The mixture A₆B₂ in a one-dimensional trap, with contact forces

Six bosons A of mass 1 and two bosons B of mass 1 move in ℝ, each with p²/2m + ½mx² (ħ = ω = 1). A pair at distance r has V = 0.5δ(r) for AA, V = −0.5δ(r) for AB and V = 0 for BB. E is the ground-state energy.

Bounds, including those on the pairs' levels, are rounded outwards (lower ones down, upper ones up). The gap and percentages come from the printed numbers.

The total mass is 6 + 2 = 8. Post's identity makes H − 1/2 a sum of pair terms ½wp² + ½kr² + V, with k = mm′/8 and w = (m + m′)²/(8mm′). For gδ(r) the lowest level is η√(wk), where 2Γ(¾ − η/2)/Γ(¼ − η/2) = −γ and γ = g/(w³k)^¼.
pair | number | k | w | √(wk) | γ | η | level ≥
AA | 15 | 1/8 | 1/2 | 0.2500 | 1.414 | 0.9874 | 0.2468
AB | 12 | 1/8 | 1/2 | 0.2500 | −1.4142 | −0.8993 | −0.2249
BB | 1 | 1/8 | 1/2 | 0.2500 | 0 | 0.5000 | 0.1250
So E ≥ 0.5 + 15 × 0.2468 − 12 × 0.2249 + 0.1250 = 1.6282.

The internal kinetic energy of A₆ and B₂ can be reshared, since any normalized mix of pᵢ − P/N, pⱼ − P′/N′ and two species' relative momentum is conjugate to r, with P and P′ their total momenta. A share s from N bosons of total mass M gives like pairs w = 4s/M, and n unlike pairs √w = Σ√(s(N − 1)²/Mn) + √((M + M′)²/8MM′n). A gives 0.419 (was 3/4) to AA and 0.581 (was 1/4) to AB; B gives 0.961 (was 3/4) to AB and 0.039 (was 1/4) to BB (20 ms to optimize).
pair | w, rounded down | √(wk) | γ | η | level ≥
AA | 0.419 × 2/3 ≥ 0.27933 | 0.18686 | 2.18854 | 1.10831 | 0.2070
AB | [√(0.581 × 25/72) + √(0.961 × 1/24) + √(1/18)]² ≥ 0.78314 | 0.3129 | −1.0101 | −0.3543 | −0.1109
BB | 0.039 × 2 ≥ 0.078000 | 0.09874 | 0 | 0.5000 | 0.0493
Now E ≥ 0.5 + 15 × 0.2070 − 12 × 0.1109 + 0.0493 = 2.3235.

From above take exp(−½Σar²), with a = 0.061 for AA, 0.21 for AB and 0.14 for BB. A pair has ⟨r²⟩ = (1/2)R and ⟨δ⟩ = 1/√(πR), where R is its resistance in a network of conductances a. Modes within A have stiffness 6 × 0.061 + 2 × 0.21 = 0.786 and within B have stiffness 6 × 0.21 + 2 × 0.14 = 1.54. Energies are rounded up.
pair | R | (1/4)a(1/m + 1/m′) | (1/4)kR | ⟨V⟩ | all such pairs
AA | 2/0.786 ≈ 2.545 | 0.0305 | 0.0796 | 0.1769 | 4.3050
AB | (5/6)/0.786 + (1/2)/1.54 + 1/2.520 ≈ 1.782 | 0.1050 | 0.0557 | −0.2113 | −0.6072
BB | 2/1.54 ≈ 1.299 | 0.0700 | 0.0406 | 0 | 0.1106
With the centre of mass, E ≤ 4.3084.

So 2.3235 ≤ E ≤ 4.3084. The gap 1.9849 is 38% of the trial state's Σ|⟨V⟩| = 5.19, and resharing closed 26% of Post's. Gaussians of the unrounded widths overshoot the reshared levels by totals of 1.1542 for AA, 0.7822 for AB and 0.0063 for BB, leaving 0.0422 for the trial state's extra kinetic energy and rounding. Whether E is above the free 4 stays open.

Changing only AB gives:
V for AB | A's share to AB | Post | reshared | upper
0.5δ(r) | 0.25 | 7.288 | 7.288 | 8.628
−0.25δ(r) | 0.4 | 4.237 | 4.327 | 5.528
−δ(r) | 0.81 | −7.582 | −3.210 | 1.469